Pairing of 10 active electrons in shells of a circular disc: quasi-spin bounds

Above two frozen levels, the model keeps seven levels at ε = 0, 0.4, 1.5, 2.3, 3.2, 4.5, 4.9 (in model units), with room for Ω = 2, 1, 2, 2, 2, 2, 1 time-reversed pairs. All 10 electrons are paired (seniority 0). With p_j pairs in level j, and S₊ = Σ S_j₊ creating a pair in any state,
H = 0.8 p₂ + 3 p₃ + 4.6 p₄ + 6.4 p₅ + 9 p₆ + 9.8 p₇ − G S₊S₋, G = 2.
Bound the lowest energy E in this sector.

Bounds are rounded outwards (lower ones down, upper ones up), and the terms that go into them to the safe side. Gaps come from the printed numbers, unless stated otherwise.

The levels are quasi-spins 1, 1/2, 1, 1, 1, 1, 1/2, with S_j₊S_j₋ = p_j(Ω_j − p_j + 1). The Fermi sea p = (2, 1, 2, 0, 0, 0, 0) gives E ≤ 6.8 − 2·(2·1 + 1·1 + 2·1) = −3.2. The total quasi-spin is ≤ 6, so its Casimir gives S₊S₋ ≤ 5·8 = 40 and E ≥ 6.8 − 2·40 = −73.2. The state φ that attains 40 fills each level to 5/12, and has energy (5/12)·56.6 − 80 ≤ −56.4.

Cauchy–Schwarz. With weights w = 0.18, 0.1, 0.18, 0.17, 0.16, 0.14, 0.07 of sum 1, S₊S₋ ≤ Σ S_j₊S_j₋/w_j, so H ≥ Σ f_j(p_j) with convex f_j:
f₁ = −(2/0.18) p(3 − p), increments −22.2, 0
f₂ = 0.8 p − (2/0.1) p(2 − p), increments −19.2
f₃ = 3 p − (2/0.18) p(3 − p), increments −19.2, 3.0
f₄ = 4.6 p − (2/0.17) p(3 − p), increments −18.9, 4.6
f₅ = 6.4 p − (2/0.16) p(3 − p), increments −18.6, 6.4
f₆ = 9 p − (2/0.14) p(3 − p), increments −19.6, 9.0
f₇ = 9.8 p − (2/0.07) p(2 − p), increments −18.8
The 5 smallest increments end at −18.9 (next: −18.8) and give p = (1, 1, 1, 1, 0, 1, 0), so E ≥ −22.23 − 19.2 − 19.23 − 18.93 + 0 − 19.58 + 0 ≥ −99.2.

Schur complement. The state φ draws 5 of 12 places without replacement, so its energy variance is (5·7/11)·[400.92/12 − (56.6/12)²] ≤ 35.52. Orthogonal to φ the quasi-spin is ≤ 5, so S₊S₋ ≤ 4·7 and H ≥ 6.8 − 2·28 = −49.2. With φ's energy rounded down, the lower root of (−56.42 − E)(−49.2 − E) = 35.52 gives E ≥ −59.78.

Two-level pieces. Write H as a sum of six pieces, each with one step of the spectrum and a share of G, so that E is at least the sum of their minima. With q pairs above level k, a piece is tridiagonal in q, for two quasi-spins that Perron–Frobenius makes maximal.
k | piece | quasi-spins | q | lowest ≥
1 | 0.8 q − 0.14 S₊S₋ | 1, 5 | 3 to 5 | −2.440
2 | 2.2 q − 0.46 S₊S₋ | 3/2, 9/2 | 2 to 5 | −10.688
3 | 1.6 q − 0.38 S₊S₋ | 5/2, 7/2 | 0 to 5 | −10.973
4 | 1.8 q − 0.42 S₊S₋ | 7/2, 5/2 | 0 to 5 | −13.541
5 | 2.6 q − 0.52 S₊S₋ | 9/2, 3/2 | 0 to 3 | −18.161
6 | 0.8 q − 0.08 S₊S₋ | 11/2, 1/2 | 0 to 1 | −2.995
Piece 1 has diagonal (−1.24, −1, −0.2) and off-diagonal −0.14·(√56, √60). Shifted by 2.440, its pivots are 1.20, 0.525, 0.0014 > 0.
Piece 2 has diagonal (−4.34, −4.9, −3.62, −0.5) and off-diagonal −0.46·(√63, √96, √75). Shifted by 10.688, its pivots are 6.35, 3.69, 1.56, 0.015 > 0.
Piece 6 has diagonal (−2.8, −1.84) and off-diagonal −0.08·(√35). Shifted by 2.995, its pivots are 0.195, 0.0063 > 0.
Summing all six, E ≥ −58.80.

Barta. No off-diagonal element of H is positive, so E is at least the least local energy Hψ/ψ of any ψ > 0. With the amplitude Π x_j^p_j on each placement of the 5 pairs, Hψ/ψ = Σ 2ε_j p_j − G[5 + (Σ p_j/x_j)(Σ (Ω_j − p_j) x_j)]. For x = 1, 0.969, 0.876, 0.814, 0.761, 0.691, 0.67, the five lowest of the 171 fillings p and the highest are
(2, 1, 2, 0, 0, 0, 0): 6.8 − 2·(5 + 5.3151·5.202) ≥ −58.50
(0, 0, 0, 2, 2, 0, 1): 31.8 − 2·(5 + 6.5777·6.103) ≥ −58.49
(2, 0, 1, 2, 0, 0, 0): 12.2 − 2·(5 + 5.5986·5.419) ≥ −58.48
(0, 0, 0, 0, 2, 2, 1): 40.6 − 2·(5 + 7.0151·6.349) ≥ −58.48
(2, 1, 1, 1, 0, 0, 0): 8.4 − 2·(5 + 5.4021·5.264) ≥ −58.48
(1, 1, 0, 0, 0, 2, 1): 28.6 − 2·(5 + 6.4189·5.902) ≥ −57.17
So E ≥ −58.50.

The projected BCS state (S₁₊ + 0.97 S₂₊ + 0.88 S₃₊ + 0.82 S₄₊ + 0.76 S₅₊ + 0.69 S₆₊ + 0.67 S₇₊)⁵|0⟩/5! has a squared norm of about 124, the t⁵ coefficient of (1 + t)² (1 + 0.9409 t) (1 + 0.7744 t)² (1 + 0.6724 t)² (1 + 0.5776 t)² (1 + 0.4761 t)² (1 + 0.4489 t). It has ⟨p⟩ ≈ 1.04, 0.506, 0.905, 0.829, 0.750, 0.654, 0.313 and, from unrounded values, Σ 2ε_j⟨p_j⟩ ≤ 20.6834 and ⟨S₊S₋⟩ ≥ 39.28502, so E ≤ 20.6834 − 2·39.28502 ≤ −57.886. Barta's least and greatest local energies Hψ/ψ for a converged ψ > 0 (171 components, 30 ms) give −57.889 ≤ E ≤ −57.888, with ⟨p⟩ ≈ 1.05, 0.504, 0.905, 0.832, 0.754, 0.650, 0.310. That upper bound is a gain of 54.688 on the sea, of which this projected state misses 0.0037%.

The column G = 2 gives the gap from each lower bound above to −57.888, as a share of that gain. The other two use their own gains, and retuned, unrounded bounds.
method | G = 0.5 | G = 2 | G = 8 | time
Casimir | 182% | 28% | 6.2% | <1 ms
Cauchy–Schwarz | 158% | 76% | 61% | 40 ms
Schur | 128% | 3.5% | 0.029% | <1 ms
two-level pieces | 36% | 1.7% | 0.089% | 0.2 s
Barta | 23% | 1.1% | 0.058% | 40 ms